Moment hierarchy for a compass-type model on the rhombohedral lattice, K = (−1, −1)

Spins 1/2 with Pauli matrices σ = (X, Y, Z) sit on the infinite rhombohedral lattice (triangular layers in ABC stacking). Its 3D cell has one site (A), and A(1,−1,0) is A shifted by (1,−1,0) cells. Each cell's six bonds form two classes of equivalent bonds:
class 1, K₁ = −1: x-bond A–A(1,−1,0); y-bond A–A(1,0,1); z-bond A–A(0,1,1) (in a layer, making sheets)
class 2, K₂ = −1: x-bond A–A(0,0,1); y-bond A–A(0,1,0); z-bond A–A(1,0,0) (between layers, making a connected net)
At these couplings classes 1 and 2 are also equivalent to each other, but only symmetries that keep each class are used.
H = Σ K σᵞᵢσᵞⱼ counts each bond once. Here γ is the bond's own axis. Bound the ground-state energy per site, e.

Bounds and proved ranges are rounded outwards (lower ends down, upper ends up). Gaps and percentages come from the printed numbers.

Let k₁, k₂ be the means of ⟨σᵞσᵞ⟩ over each class. Then e = −3k₁ − 3k₂. A symmetry that permutes the bonds' axes permutes X, Y and Z with them, by a rotation that includes time reversal if the permutation is odd. Squares give a first bound. Products are symmetrized, so that anticommuting strings cancel, and a string outside H is bounded by ±1.
Call A site 0 and A(1,−1,0), A(−1,1,0), A(1,0,1), A(−1,0,−1), A(0,1,1), A(0,−1,−1), A(0,0,1), A(0,0,−1), A(0,1,0), A(0,−1,0), A(1,0,0), A(−1,0,0) sites 1 to 12, with T₁ = X₀X₁+X₀X₂+Y₀Y₃+Y₀Y₄+Z₀Z₅+Z₀Z₆ and T₂ = X₀X₇+X₀X₈+Y₀Y₉+Y₀Y₁₀+Z₀Z₁₁+Z₀Z₁₂. For V = −6.9 + T₁ + T₂,
  0 ≤ V² = 47.61 − 13.8 T₁ − 13.8 T₂ + T₁² + 2T₁T₂ + T₂².
On average T₁ = 6k₁, T₂ = 6k₂, T₁² ≤ 12, T₁T₂ ≤ 12 and T₂² ≤ 12, so −82.8 k₁ − 82.8 k₂ ≥ −95.61.
Multiplying by 0.03623 gives e ≥ −3.46396 + R, with the remainder R = −0.00016 k₁ − 0.00016 k₂ (rounded away from zero). Since k₁ ≤ 1 and k₂ ≤ 1, R ≥ −0.00032. So e ≥ −3.4643.

Any state bounds e from above. These repeat a unit along the given cell vectors, perhaps with commuting or disjoint gates on top, so that interval arithmetic can evaluate them on the infinite lattice.
optimized unit | repeated by | e ≤
one unentangled spin | (1,0,0) (0,1,0) (0,0,1) | −2 + 10⁻⁶
one spin with 6 commuting gates exp(−iθSᶻSᶻ), one a bond, in local axes | (1,0,0) (0,1,0) (0,0,1) | −2.2394
one 16-site cluster | (2,−2,0) (1,2,2) (0,1,−2) | −2.1287
one 16-site cluster joined by four 4-site gates | (2,−2,0) (1,2,2) (0,1,−2) | −2.1929

The matrix ⟨P†Q⟩ over any list of operators is positive semidefinite in every state. A ground state averaged over symmetries keeps its energy, so entries can be equated under translations and 12 point operations, and many vanish or coincide by spin symmetries and time reversal. Optimizing over the remaining entries, or moments, is a semidefinite program, whose dual certificate is verified in interval arithmetic. The list is centred on A, with 1 included, and reach is the sum of an operator's sites' distances from the centre, in bonds. For example, with A, A(1,−1,0), A(1,0,1), A(0,1,1) as sites 0 to 3, the matrix's real part includes
P \ Q | X₀ | X₁ | iY₀Z₃ | iZ₀Y₂
X₀ | 1 | k₁ | −k₁ | k₁
X₁ | k₁ | 1 | 0 | 0
iY₀Z₃ | −k₁ | 0 | 1 | 0
iZ₀Y₂ | k₁ | 0 | 0 | 1

rung | operators added (how many) | moments | e ≥ | relative gap to −2.2394 | uncertified k₁, k₂ | seconds
1 | X, Y, Z to reach 1 (39); H's own bond strings to reach 1 (12) | 11 | −3.4642 | 55% | 0.58, 0.58 | <0.1
2 | X, Y, Z to reach 3 (441); H's own bond strings to reach 4 (216) | 507 | −3.4642 | 55% | 0.58, 0.58 | 0.7
3 | other Pauli strings on bonds to reach 2 (288) | 780 | −2.5423 | 14% | 0.42, 0.42 | 1
4 | H's own bond strings to reach 5 (444); other Pauli strings on bonds to reach 4 (1728) | 4138 | −2.5119 | 12% | 0.42, 0.42 | 32

Starting from rung 3's −2.5423, each group of operators is either dropped or extended by one shell, and the extensions' gains were used to choose rung 4:
operators | e ≥ if dropped | next reach (how many) | moments | e ≥ if extended
X, Y, Z | −3.0796 | not run | – | –
H's own bond strings | −2.5423 | 5 (444) | 1225 | −2.5423
other Pauli strings on bonds | −3.4642 | 3 (960) | 2058 | −2.5184
Dropping other Pauli strings on bonds costs most, 0.9219 or 304% of that rung's gap. Of the extensions that were run, that of other Pauli strings on bonds gains most, 0.0239 or 7.9% of that rung's gap.

Rung 4 raises the −3.4643 worked out above to −2.5119, with a separate certificate that isn't printed. So −2.5119 ≤ e ≤ −2.2394, which is 0.2394 to 0.5119 below the unentangled state's −2. Diagonalizing 15 sites with periods (2,1,1) (2,−2,1) (1,−2,−2) gives an uncertified −2.3944. Minimizing and maximizing a mean under rung 3 and e ≤ −2.2394 bounds it too.
symmetry-averaged mean | rung 4, uncertified | best trial state | proved range
k₁ | 0.419 | 0.373 | 0.275 to 0.472
k₂ | 0.419 | 0.373 | 0.275 to 0.472

At other values of K₂, rung 3 and a state with commuting gates, its repeating unit and angles chosen afresh for each row, give these bounds, beside the rung's uncertified means:
K₂ | e ≥ | e ≤ | relative gap | k₁ | k₂
−1.75 | −3.5170 | −3.1025 | 13% | 0.40 | 0.44
−1.5 | −3.1882 | −2.8106 | 13% | 0.41 | 0.44
−1.25 | −2.8630 | −2.5225 | 13% | 0.42 | 0.43
−0.75 | −2.2282 | −1.9635 | 13% | 0.43 | 0.41
−0.5 | −1.9243 | −1.6986 | 13% | 0.44 | 0.40
0 | −1.4485 | −1.2311 | 18% | 0.48 | 0.00